Partition function of an Ising antiferromagnet on a bipyramid over an 11-gon

Spins σ = ±1 on sites a to m have H = −ΣJσσ′ over 33 bonds.
J = −1: ab, ac, ad, ae, af, ag, ah, ai, aj, ak, al, bc, bl, bm, cd, cm, de, dm, ef, em, fg, fm, gh, gm, hi, hm, ij, im, jk, jm, kl, km, lm
Bound ln Z at kT = 2.

Bounds are rounded outwards (lower ones down, upper ones up), and the gaps between them come from the printed numbers.

As a trial state, keep only the tree ac, ae, ag, ah, aj, al, bm, dm, fm, hm, im, km. Correlations multiply along it, with t = tanh(1/2) = 0.4621, so the other bonds' J⟨σσ⟩ are: ab via hm, t³; ad via hm, t³; af via hm, t³; ai via hm, t³; ak via hm, t³; bc via mha, −t⁴; bl via mha, −t⁴; cd via ahm, −t⁴; cm via ah, t³; de via mha, −t⁴; ef via ahm, −t⁴; em via ah, t³; fg via mha, −t⁴; gh via a, −t²; gm via ah, t³; hi via m, −t²; ij via mha, −t⁴; jk via ahm, −t⁴; jm via ah, t³; kl via mha, −t⁴; lm via ah, t³. Gibbs–Bogoliubov adds (−2t² + 10t³ − 9t⁴)/T to 13 ln 2 + 12 ln cosh(1/2), so ln Z ≥ 10.526. Retuning the tree's correlations gives 10.857, with hm moving most, to −0.91.

If a random tree contains each bond with probability ρ, then H is the mean of tree models with couplings J/ρ, and convexity bounds ln Z from above. With the three trees
af, ai, al, bm, cd, de, ef, fm, gh, hi, jk, jm
ab, ae, ag, ah, ak, bl, cd, cm, fm, ij, im, lm
ac, ad, ai, aj, bc, dm, em, fg, gm, hm, kl, km
equally likely, ln Z ≤ 13 ln 2 + 10 ln cosh(3/2) + 2 ln cosh(3/4) ≤ 18.082. Over all 10,759,331 spanning trees, ρ is the effective resistance: about 0.33 on ab, ac, ad, ae, af, ag, ah, ai, aj, ak, al, bm, cm, dm, em, fm, gm, hm, im, jm, km, lm; 418/989 on bc, bl, cd, de, ef, fg, gh, hi, ij, jk, kl. The unrounded values give 17.970.

Any n sites can hold Σρ ≤ n − 1, and within that limit the best ρ evens out |J|/ρ. The densest part is the whole graph, with Σ|J| = 33 for twelve tree bonds. So ln Z ≤ 13 ln 2 + 12 ln cosh(11/8) ≤ 17.937, whatever the signs.

Splitting Z by the relative signs of some spins merges them into one, which feels the sum of their fields. Each line bounds one branch's ln Z with its own best ρ, after any constant ΣJσσ′/T among the merged spins.
b = c: field −2a − d − l − 2m; −1/2 + 12 ln 2 + 11 ln cosh(16/11) ≤ 16.778
b = −c: field d − l; 1/2 + 12 ln 2 + 10 ln cosh(13/10) + ln cosh(1) ≤ 16.037
b = c = a: field −2d − e − f − g − h − i − j − k − 2l − 2m; −3/2 + 11 ln 2 + 10 ln cosh(3/2) ≤ 14.6791
b = c = −a: field e + f + g + h + i + j + k − 2m; 1/2 + 11 ln 2 + 8 ln cosh(11/8) + 2 ln cosh(1) ≤ 14.9428
b = −c = a: field −e − f − g − h − i − j − k − 2l; 1/2 + 11 ln 2 + 9 ln cosh(4/3) + ln cosh(1) ≤ 14.9247
b = −c = −a: field 2d + e + f + g + h + i + j + k; 1/2 + 11 ln 2 + 9 ln cosh(4/3) + ln cosh(1) ≤ 14.9247
b = c = a = h: field −2d − e − f − 2g − 2i − j − k − 2l − 3m; −2 + 10 ln 2 + 9 ln cosh(29/18) ≤ 13.545
b = c = a = −h: field −2d − e − f − j − k − 2l − m; −1 + 10 ln 2 + 7 ln cosh(19/14) + 2 ln cosh(1) ≤ 11.897
b = c = −a = h: field e + f + j + k − 3m; 1 + 10 ln 2 + ln cosh(3/2) + 4 ln cosh(5/4) + 4 ln cosh(1) ≤ 13.066
b = c = −a = −h: field e + f + 2g + 2i + j + k − m; 10 ln 2 + 7 ln cosh(19/14) + 2 ln cosh(1) ≤ 12.897
b = −c = a = h: field −e − f − 2g − 2i − j − k − 2l − m; 10 ln 2 + 8 ln cosh(23/16) + ln cosh(1) ≤ 13.760
b = −c = a = −h: field −e − f − j − k − 2l + m; 1 + 10 ln 2 + 6 ln cosh(5/4) + 3 ln cosh(1) ≤ 13.048
b = −c = −a = h: field 2d + e + f + j + k − m; 1 + 10 ln 2 + 6 ln cosh(5/4) + 3 ln cosh(1) ≤ 13.048
b = −c = −a = −h: field 2d + e + f + 2g + 2i + j + k + m; 10 ln 2 + 8 ln cosh(23/16) + ln cosh(1) ≤ 13.760
The table sums Z over these branches and those of further splits, giving each its own retuned tree for the lower bound. The spins are picked greedily for the upper bound, in an untimed search. Gaps are relative to ln Z − 13 ln 2, which by enumeration is 2.852.
spins merged | ln Z ≥ | ln Z ≤ | gap | time
bc | 11.060 | 17.168 | 214% | 0.2 s
bca | 11.273 | 16.260 | 175% | 0.2 s
bcah | 11.431 | 15.342 | 137% | 0.5 s
bcahf | 11.559 | 14.474 | 102% | 0.8 s
bcahfm | 11.631 | 13.591 | 69% | 1 s
bcahfmj | 11.750 | 12.589 | 29% | 2 s
bcahfmjd | 11.806 | 12.226 | 15% | 3 s

Of 22 rings of 3 bonds, all are frustrated; of 77 rings of 4 bonds, none is frustrated. Enumeration gives the levels −11 (×398), −9 (×44), −7 (×748), −5 (×660), … and ln Z = 11.863. Bethe's choice ρ = 1 gives 12.975, which the bounds already show to be too high. At other temperatures, without branching, ln Z is bounded as follows.
T | tree ≥ | exact | reweighted ≤
8 | 9.10 | 9.24 | 9.71
4 | 9.39 | 9.85 | 11.65
1 | 15.50 | 17.04 | 33.75
1/2 | 26.19 | 27.99 | 66.70